A two-dimensional exciton in a cavity of radius 1.5: a lower bound from the local energy, built term by term

Particles 1 and 2 move in the xy plane with masses 1 and 5 and charges −1 and 1, around a fixed centre. The distances of 1 and 2 from the centre are a and b, and from each other u. Throughout, ∇² stands for Σ∇ᵢ²/mᵢ and ∇f·∇g for Σ∇ᵢf·∇ᵢg/mᵢ, summed over the moving particles. A hard wall confines them to a ≤ 1.5 and b ≤ 1.5. E is the ground-state energy. In units with ħ = 1, in which the Coulomb energy of unit charges at unit distance is 1,
  H = −∇²/2 + V, with V = −1/u.
A large variational calculation gives E ≈ −1.0796 (computed). The task is to prove a lower bound without a basis set.

The configurations are |a − b| ≤ u ≤ a + b, with a ≤ 1.5 and b ≤ 1.5. The cosines of the triangle's angles at 1, 2 and the centre are c₁ = (a² + u² − b²)/(2au), c₂ = (b² + u² − a²)/(2bu) and c = (a² + b² − u²)/(2ab). The lowest state is unique and has no nodes, so it is a function of a, b and u. With Δ = ∇²,
  |∇a|² = 1, |∇b|² = 1/5, |∇u|² = 6/5, ∇a·∇b = 0, ∇a·∇u = c₁, ∇b·∇u = c₂/5, Δa = 1/a, Δb = 1/(5b), Δu = 6/(5u).

The local energy of φ = exp(−S) is
  W = Hφ/φ = V + ΔS/2 − |∇S|²/2.
For any state ψ of this form, integration by parts gives ⟨ψ|H − W|ψ⟩ = ∫|∇ψ − ψ∇φ/φ|²/2 ≥ 0, so E ≥ inf W (Barta's inequality). Here S must be finite inside the region. It may have cusps, but no kink across a surface, which would add a delta function to W. W is concave in the coefficients of S, so optimizing them is a convex problem with one constraint for each configuration, and only a few constraints are active. Adding a multiple of f to S changes W at the rate Δf/2 − ∇S·∇f. It can raise the best bound by at most its coefficient times the sum of these rates, weighted by the active constraints' Lagrange multipliers. Limits are for ε → 0⁺. Where W diverges, the constraint is that its leading coefficient is not negative, and the rates are those of that coefficient. The rates use the printed coefficients. Multipliers and optimized values are only computed. The multipliers add up to 1, apart from those where W diverges, and negligible ones are left out. “Proved” means that W ≥ the bound, with its denominators cleared, was verified rigorously for all configurations by Bernstein subdivision. Proved bounds are rounded down, and the gaps and their percentages come from the bounds and E as printed.

Start with S = αu + β ln(2.25 − a²) + γ ln(2.25 − b²), for which
  W = (3α − 5)/(5u) − 3α²/5 − 2β/(2.25 − a²) + 2αβac₁/(2.25 − a²) − 2(β² + β)a²/(2.25 − a²)² − 2γ/(5(2.25 − b²)) + 2αγbc₂/(5(2.25 − b²)) − 2(γ² + γ)b²/(5(2.25 − b²)²).
With γ = −0.06, β = −0.06 and α = 1.67, E ≥ −1.67 is proved, which leaves a gap of 0.59 to the computed E.
At the optimum, the active constraints are:
  (1) a = 0.9, b = 0.9, u = 1.8 (in line on opposite sides of the centre): multiplier 1
  (2) a = ε, b = ε, u = ε (both at the centre, 60° apart as seen from the centre): εW → 3α/5 − 1, multiplier 2.9
Constraint (1) lies on b = a, u = 2a, where
  W = (3α − 5)/(10a) − 8(5β + γ)/(5(9 − 4a²)) − 32(5β + γ)a²/(5(9 − 4a²)²) − (α − 8βa/(9 − 4a²))²/2 − (α − 8γa/(9 − 4a²))²/10.

Each new term comes from a scan of simple ones, with constants sized from the variational wave function. Every candidate in turn is added, with all the coefficients roughly optimized, and one is picked by how much of the gap it closes, with a penalty for a long Δf. The other candidates shown are sampled afterwards, favouring those that gain, but leaving out any that beat it or nearly tie. Pairs of the candidates shown are tried too, though some may be skipped. A pair is kept only if it looks clearly better than those tried that include the term picked and have no tiny coefficient. The search also tries dropping a term that it added earlier, or changing any constant in it. These tries are reported only when they are adopted.

Round 1. About 190 candidates are tried for a term δf, including these:
  f = u², Δf = 24/5.
  f = u²/(3 + a + b), Δf = 24/(5(3 + a + b)) − u²/(a(3 + a + b)²) − u²/(5b(3 + a + b)²) − 4u(5c₁ + c₂)/(5(3 + a + b)²) + 12u²/(5(3 + a + b)³). It makes εW → −δ/160 at a = 1 + ε, b = ε, u = 1, so δ ≤ 0.
  f = b/(0.5 + b), Δf = −2(2b − 1)/(5b(1 + 2b)³). It makes εW → δ/5 at a = 1 + ε, b = ε, u = 1, so δ ≥ 0.
  f = ln(2 + u), Δf = 6/(5u(2 + u)) − 6/(5(2 + u)²).
  f = a², Δf = 4.
With all the coefficients optimized again:
  f | rates at (1), (2) | weighted sum | best δ | bound
  u² | −5.1, 0 | −5.1 | −0.076 | −1.47
  u²/(3 + a + b) | −1.0, 0 | −1 | −0.34 | −1.48
  b/(0.5 + b) | −0.097, 0.2 | 0.48 | no gain (meaning under about 1% of what is left to gain)
  ln(2 + u) | −0.50, 0.3 | 0.37 | 0.86 | −1.50
  a² | −1.1, 0 | −1.1 | −0.32 | −1.50
Keep u², so that S = αu + β ln(2.25 − a²) + γ ln(2.25 − b²) + δu².
With δ = −0.08, γ = −0.87, β = −0.4 and α = 1.67, E ≥ −1.49 is proved, which leaves a gap of 0.41.
At the optimum, the active constraints are:
  (1) a = 0.73, b = 0.31, u = 0.42 (in line on the same side of the centre): multiplier 0.9
  (2) a = 0.1, b = 1.31, u = 1.41 (in line on opposite sides of the centre): multiplier 0.1
  (3) a = ε, b = ε, u = ε (both at the centre, 60° apart as seen from the centre): εW → 3α/5 − 1, multiplier 1.5
Constraint (1) lies on a = b + ℓ, u = ℓ for some ℓ, where
  W = (3α − 5)/(5ℓ) + 12δ/5 − 8β/((3 + 2b + 2ℓ)(3 − 2b − 2ℓ)) − 32β(b + ℓ)²/((3 + 2b + 2ℓ)²(3 − 2b − 2ℓ)²) − 8γ/(5(9 − 4b²)) − 32γb²/(5(9 − 4b²)²) − (α + 2δℓ − 8β(b + ℓ)/((3 + 2b + 2ℓ)(3 − 2b − 2ℓ)))²/2 − (α + 2δℓ + 8γb/(9 − 4b²))²/10.

Round 2. About 190 candidates are tried for a term ηf, including these:
  f = (b − u)²/(3 + b + u)², Δf = 2(b − u)/(5b(3 + b + u)²) − 12(b − u)/(5u(3 + b + u)²) + 2(7 − 2c₂)/(5(3 + b + u)²) − 2(b − u)²/(5b(3 + b + u)³) − 12(b − u)²/(5u(3 + b + u)³) + 8(b − u)/(3 + b + u)³ + 6(7 + 2c₂)(b − u)²/(5(3 + b + u)⁴). It makes εW → −η/64 at a = 1 + ε, b = ε, u = 1, so η ≤ 0.
  f = a²b², Δf = 4a²/5 + 4b².
  f = (b − u)²/(3 + b + u)³, Δf = 2(b − u)/(5b(3 + b + u)³) − 12(b − u)/(5u(3 + b + u)³) + 2(7 − 2c₂)/(5(3 + b + u)³) − 3(b − u)²/(5b(3 + b + u)⁴) − 18(b − u)²/(5u(3 + b + u)⁴) + 12(b − u)/(3 + b + u)⁴ + 12(7 + 2c₂)(b − u)²/(5(3 + b + u)⁵). It makes εW → −11η/2560 at a = 1 + ε, b = ε, u = 1, so η ≤ 0.
  f = a².
  f = u²/(0.5 + a + b + u), Δf = 24/(5(0.5 + a + b + u)) − u²/(a(0.5 + a + b + u)²) − u²/(5b(0.5 + a + b + u)²) − 2u(15 + 10c₁ + 2c₂)/(5(0.5 + a + b + u)²) + 4u²(6 + 5c₁ + c₂)/(5(0.5 + a + b + u)³). It makes εW → −2η/125 at a = 1 + ε, b = ε, u = 1, so η ≤ 0.
  f = a²/(5 + a + b + u), Δf = 4/(5 + a + b + u) − a²/(5b(5 + a + b + u)²) − 6a²/(5u(5 + a + b + u)²) − a(5 + 4c₁)/(5 + a + b + u)² + 4a²(6 + 5c₁ + c₂)/(5(5 + a + b + u)³). It makes εW → −η/490 at a = 1 + ε, b = ε, u = 1, so η ≤ 0.
One more from the sample is left out, because its weighted sum of rates is unreliable.
With all the coefficients optimized again:
  f | rates at (1), (2), (3) | weighted sum | best η | bound
  (b − u)²/(3 + b + u)² | 0.099, 0.022, 0 | 0.091 | no gain
  a²b² | 0.22, 2.9, 0 | 0.49 | 0.027 | −1.46
  (b − u)²/(3 + b + u)³ | 0.026, 0.0037, 0 | 0.024 | no gain
  a² | −0.84, 1.7, 0 | −0.59 | −0.23 | −1.37
  u²/(0.5 + a + b + u) | −0.0011, −1.9, 0 | −0.19 | no gain
  a²/(5 + a + b + u) | −0.17, 0.21, 0 | −0.13 | −0.89 | −1.39
Keep a², so that S = αu + β ln(2.25 − a²) + γ ln(2.25 − b²) + δu² + ηa².
With η = −0.24, δ = −0.06, γ = −0.78, β = −0.95 and α = 1.667, E ≥ −1.39 is proved, which leaves a gap of 0.31.
At the optimum, the active constraints are:
  (1) a = 0.442, b = 0.179, u = 0.263 (in line on the same side of the centre): multiplier 0.76
  (2) a = 0.22, b = 1.24, u = 1.46 (in line on opposite sides of the centre): multiplier 0.17
  (3) a = 1.2, b = 0.6, u = 0.6 (in line on the same side of the centre): multiplier 0.07
  (4) a = ε, b = ε, u = ε (both at the centre, 60° apart as seen from the centre): εW → 3α/5 − 1, multiplier 0.75
Constraint (2) lies on b = a + ℓ, u = 2a + ℓ for some ℓ, where
  W = 12δ/5 + 2η + (3α − 5)/(5(2a + ℓ)) − 8γ/(5(3 + 2a + 2ℓ)(3 − 2a − 2ℓ)) − 32γ(a + ℓ)²/(5(3 + 2a + 2ℓ)²(3 − 2a − 2ℓ)²) − 8β/(9 − 4a²) − 32βa²/(9 − 4a²)² − (α + 2δ(2a + ℓ) + 2ηa − 8βa/(9 − 4a²))²/2 − (α + 2δ(2a + ℓ) − 8γ(a + ℓ)/((3 + 2a + 2ℓ)(3 − 2a − 2ℓ)))²/10.

Round 3. About 180 candidates are tried for a term ζf, including these:
  f = a²u, Δf = 6a²/(5u) + 4u + 4ac₁.
  f = b²u², Δf = 24b²/5 + 4u²/5 + 8buc₂/5.
  f = ln(1 + b²), Δf = 4/(5(1 + b²)²).
  f = ln(2 + b² + u²), Δf = 4(14 + a² + 5b²)/(5(2 + b² + u²)²).
  f = a²/(1 + b + u)², Δf = 4/(1 + b + u)² − 2a²/(5b(1 + b + u)³) − 12a²/(5u(1 + b + u)³) − 8ac₁/(1 + b + u)³ + 6a²(7 + 2c₂)/(5(1 + b + u)⁴). It makes εW → −ζ/40 at a = 1 + ε, b = ε, u = 1, so ζ ≤ 0.
  f = ab/(3 + a + b)², Δf = a/(5b(3 + a + b)²) + b/(a(3 + a + b)²) − 6a/(5(3 + a + b)³) − 6b/(3 + a + b)³ + 36ab/(5(3 + a + b)⁴). It makes εW → ζ/160 at a = 1 + ε, b = ε, u = 1, so ζ ≥ 0.
One more from the sample is left out, because its weighted sum of rates is unreliable.
With all the coefficients optimized again:
  f | rates at (1), (2), (3), (4) | weighted sum | best ζ | bound
  a²u | 1.0, 2.3, −6.3, 0 | 0.71 | 0.024 | −1.365
  b²u² | 0.038, −9.3, −0.94, 0 | −1.6 | −0.058 | −1.342
  ln(1 + b²) | 0.48, −0.76, 0.41, 0 | 0.26 | 0.26 | −1.332
  ln(2 + b² + u²) | 0.82, −1.3, −0.76, 0 | 0.35 | 0.25 | −1.346
  a²/(1 + b + u)² | −0.40, 0.085, −1.0, 0 | −0.36 | −0.037 | −1.363
  ab/(3 + a + b)² | 0.0093, 0.0089, −0.040, 0 | 0.0058 | no gain
Keep ln(1 + b²), so that S = αu + β ln(2.25 − a²) + γ ln(2.25 − b²) + δu² + ηa² + ζ ln(1 + b²).
With ζ = 0.3, η = −0.23, δ = −0.12, γ = −0.75, β = −0.95 and α = 1.67, E ≥ −1.34 is proved, which leaves a gap of 0.26.
At the optimum, the active constraints are:
  (1) a = 0.677, b = 0.541, u = 0.136 (in line on the same side of the centre): multiplier 0.39
  (2) a = 0.13, b = 0.53, u = 0.66 (in line on opposite sides of the centre): multiplier 0.29
  (3) a = 0.05, b = 1.18, u = 1.23 (in line on opposite sides of the centre): multiplier 0.23
  (4) a = 1.17, b = 0.86, u = 0.31 (in line on the same side of the centre): multiplier 0.09

Round 4. About 180 candidates are tried for a term κf, including these:
  f = a²u.
  f = b/(2 + b), Δf = −2(b − 2)/(5b(2 + b)³). It makes εW → κ/20 at a = 1 + ε, b = ε, u = 1, so κ ≥ 0.
  f = b/(0.5 + b). It makes εW → κ/5 at a = 1 + ε, b = ε, u = 1, so κ ≥ 0.
  f = a²u², Δf = 24a²/5 + 4u² + 8auc₁.
  f = (u − a)²/(3 + a + u)², Δf = −2(u − a)/(a(3 + a + u)²) + 12(u − a)/(5u(3 + a + u)²) + 2(11 − 10c₁)/(5(3 + a + u)²) − 2(u − a)²/(a(3 + a + u)³) − 12(u − a)²/(5u(3 + a + u)³) − 8(u − a)/(5(3 + a + u)³) + 6(11 + 10c₁)(u − a)²/(5(3 + a + u)⁴). It makes εW → −5κ/64 at a = ε, b = 1 + ε, u = 1, so κ ≤ 0.
With all the coefficients optimized again:
  f | rates at (1), (2), (3), (4) | weighted sum | best κ | bound
  a²u | 2.2, 1.3, 2.4, −2.0 | 1.6 | 0.056 | −1.293
  b/(2 + b) | 0.093, −0.10, −0.14, 0.033 | −0.022 | no gain
  b/(0.5 + b) | 0.086, −0.21, −0.14, 0.016 | −0.058 | no gain
  a²u² | 1.2, 1.0, 3.1, 1.0 | 1.6 | 0.021 | −1.305
  (u − a)²/(3 + a + u)² | −0.23, −0.24, −1.5, −0.00047 | −0.50 | −0.096 | −1.312
Keep a²u, so that S = αu + β ln(2.25 − a²) + γ ln(2.25 − b²) + δu² + ηa² + ζ ln(1 + b²) + κa²u.
With κ = 0.06, ζ = 0.4, η = −0.14, δ = −0.12, γ = −0.77, β = −0.73 and α = 1.667, E ≥ −1.3 is proved, which leaves a gap of 0.22.
At the optimum, the active constraints are:
  (1) a = 0.06, b = 0.47, u = 0.41 (in line on the same side of the centre): multiplier 0.57
  (2) a = 1.09, b = 0.61, u = 0.48 (in line on the same side of the centre): multiplier 0.34
  (3) a = 0.1, b = 1.25, u = 1.15 (in line on the same side of the centre): multiplier 0.09
  (4) a = ε, b = 2ε, u = ε (both at the centre, in line on the same side of the centre): εW → 3α/5 − 1, multiplier 1.8

Round 5. About 180 candidates are tried for a term νf, including these:
  f = ln(0.2 + b), Δf = 1/(b(1 + 5b)²). It makes εW → ν/2 at a = 1 + ε, b = ε, u = 1, so ν ≥ 0.
  f = ln(1 + a² + b²), Δf = 24/(5(1 + a² + b²)) − 4a²/(1 + a² + b²)² − 4b²/(5(1 + a² + b²)²).
  f = ln(1 + a² + u²), Δf = 4(11 + a² + 5b²)/(5(1 + a² + u²)²).
  f = a⁴, Δf = 16a².
  f = (b − u)/(0.2 + a), Δf = 1/(5b(0.2 + a)) − 6/(5u(0.2 + a)) − (b − u)/(a(0.2 + a)²) + 2c₁/(0.2 + a)² + 2(b − u)/(0.2 + a)³. It makes εW → ν/12 at a = 1 + ε, b = ε, u = 1, so ν ≥ 0.
Two more from the sample are left out, because their weighted sums of rates are unreliable.
With all the coefficients optimized again:
  f | rates at (1), (2), (3), (4) | weighted sum | best ν | bound
  ln(0.2 + b) | −0.57, 0.24, −0.62, 0.25 | 0.15 | no gain
  ln(1 + a² + b²) | 1.7, −1.8, 0.049, 0 | 0.36 | 0.13 | −1.265
  ln(1 + a² + u²) | 2.3, −2.8, −0.73, 0 | 0.29 | 0.11 | −1.279
  a⁴ | 0.030, −5.4, 0.085, 0 | −1.8 | −0.057 | −1.222
  (b − u)/(0.2 + a) | −19, 2.5, −11, −2.8 | −16 | no gain
Keep a⁴, so that S = αu + β ln(2.25 − a²) + γ ln(2.25 − b²) + δu² + ηa² + ζ ln(1 + b²) + κa²u + νa⁴.
With ν = −0.06, κ = 0.09, ζ = 0.6, η = −0.21, δ = −0.152, γ = −0.76, β = −0.994 and α = 1.667, E ≥ −1.225 is proved, which leaves a gap of 0.15.

In all, S = 1.667u − 0.994 ln(2.25 − a²) − 0.76 ln(2.25 − b²) − 0.152u² − 0.21a² + 0.6 ln(1 + b²) + 0.09a²u − 0.06a⁴
gives E ≥ −1.225. The gap is 25% of the first one. Optimized, all the terms give −1.222, and leaving out one that was added earlier would give:
  without u²: −1.48
  without a²: −1.32
  without ln(1 + b²): −1.35
  without a²u: −1.33